Anisotropic two-mode Rabi model: lowest level of a sector

A doublet (σz = ±1, σ₊ = σ₋† = |↑⟩⟨↓|) couples to untruncated oscillators a and b. In units of a's quantum,
H = a†a + 1.5b†b + σz + 0.3(abσ₊ + a†b†σ₋) + 0.6(a†b†σ₊ + abσ₋).
Enclose the lowest energy E among the states that H connects to |0,0,↑⟩ (no quanta in a, none in b).

Bounds are rounded outwards (lower ones down, upper ones up). Gaps, misses and percentage errors come from the printed numbers.

abσ₋ annihilates |0,0,↑⟩, and a†b†σ₋ and a†b†σ₊ alternately generate |0,0,↑⟩, |1,1,↓⟩, |2,2,↑⟩, |3,3,↓⟩, |4,4,↑⟩, …. In this chain d(n) = ⟨n|H|n⟩ and β(n) = ⟨n−1|H|n⟩², counting sites from 0.
|2j,2j,↑⟩: d(2j) = 2j + 1.5(2j) + 1 = 5j + 1, β(2j) = 0.36(2j)².
|2j+1,2j+1,↓⟩: d(2j+1) = (2j+1) + 1.5(2j+1) − 1 = 5j + 1.5, β(2j+1) = 0.09(2j+1)².
Thus d = 1, 1.5, 6, 6.5, 11, 11.5, 16, 16.5, … and β = 0, 0.09, 1.44, 0.81, 5.76, 2.25, 12.96, 4.41, ….

For any weight q > 0, a link can lower the energy by at most qψ(n)² + (β/q)ψ(n−1)², by a completed square. So H ≥ diag R, with R(n) = d(n) − q(n) − β(n+1)/q(n+1) and q(0) = 0. The weights q(2j) = 2(2j) and q(2j+1) = 0.4(2j+1) give
R(2j) = 5j + 1 − 2(2j) − 0.225(2j+1) = 0.55j + 0.775,
R(2j+1) = 5j + 1.5 − 0.4(2j+1) − 0.18(2j+2) = 3.84j + 0.74.
So R = 0.775, 0.74, 1.325, 4.58, 1.875, … and E ≥ R(1) = 0.74.

Now keep sites 0 to 4 exact. For the tail, q(2j) = 1.6(2j) and q(2j+1) = 1.6(2j+1) give
R(2j) = 5j + 1 − 1.6(2j) − 0.05625(2j+1) = 1.6875j + 0.94375,
R(2j+1) = 5j + 1.5 − 1.6(2j+1) − 0.225(2j+2) = 1.35j − 0.55.
Beyond site 4, R(n) ≥ R(5) = 2.15 ≥ x = 0.7887, so there the pivots of H − x, eliminated inwards by p(n) = d(n) − x − β(n+1)/p(n+1), are at least q(n). From q(5) = 8, rounding down:
p(4): 10.2113 − 2.25/8 → 9.93
p(3): 5.7113 − 5.76/9.93 → 5.1312
p(2): 5.2113 − 0.81/5.1312 → 5.0534
p(1): 0.7113 − 1.44/5.0534 → 0.4263
p(0): 0.2113 − 0.09/0.4263 → 0.0001
All are positive, so E ≥ 0.7887. The state ψ = (100, −70, 17, −3, 1) has Σψ² = 15199 and Σdψ² = 10000 + 7350 + 1734 + 58.5 + 11 = 19153.5, and the links subtract 2(7000√0.09 + 1190√1.44 + 51√0.81 + 3√5.76) ≥ 7162.2, so ⟨H⟩ ≤ (19153.5 − 7162.2)/15199 ≤ 0.789.

The coupling lowers the level by S = d(0) − E ≈ 0.211. Each row is a separate certificate, whose pivots keep more digits than the worked ones.
last site kept | lower (pivots) | upper (chain cut there) | gap/S | time
1 | 0.72 | 0.86 | 0.66 | 3 ms
2 | 0.7886 | 0.7917 | 0.015 | 3 ms
3 | 0.78864 | 0.78913 | 0.0023 | 4 ms
4 | 0.7888336 | 0.7888427 | 4.3e-5 | 4 ms
5 | 0.78883501 | 0.78883601 | 4.7e-6 | 3 ms
6 | 0.788835398 | 0.788835416 | 8.5e-8 | 4 ms

The bound 0.74 misses by 23% of S, of which 73% is ⟨R⟩ − R(1) and 27% the dropped squares. Uncertified, ⟨a†a⟩ ≈ 0.364, ⟨b†b⟩ ≈ 0.364 and ⟨σz⟩ ≈ 0.349.

Second-order perturbation theory about site 0 gives 1 − 0.09/0.5 ≈ 0.820, which is too high by 15% of S. Fourth order adds (0.09/0.5²)(0.09/0.5 − 1.44/5) ≈ −0.039, and the sum, 0.781, is too low by 3.7% of S. Without the even links (rotating-wave approximation) the lowest level is in the pair |0,0,↑⟩, |1,1,↓⟩, at 1.25 − √(0.25² + 0.09) ≈ 0.8595, which is too high by 33% of S.

With the couplings scaled by λ, new round weights, and the miss and S taken from each row's upper bound:
λ | bound from the least R | E | its miss/S
0.25 | 0.98125 | [0.98859, 0.98860] | 64%
0.5 | 0.94375 | [0.95267, 0.95268] | 19%
1.5 | 0.300 | [0.479, 0.480] | 35%
2 | −0.690 | [0.022, 0.023] | 73%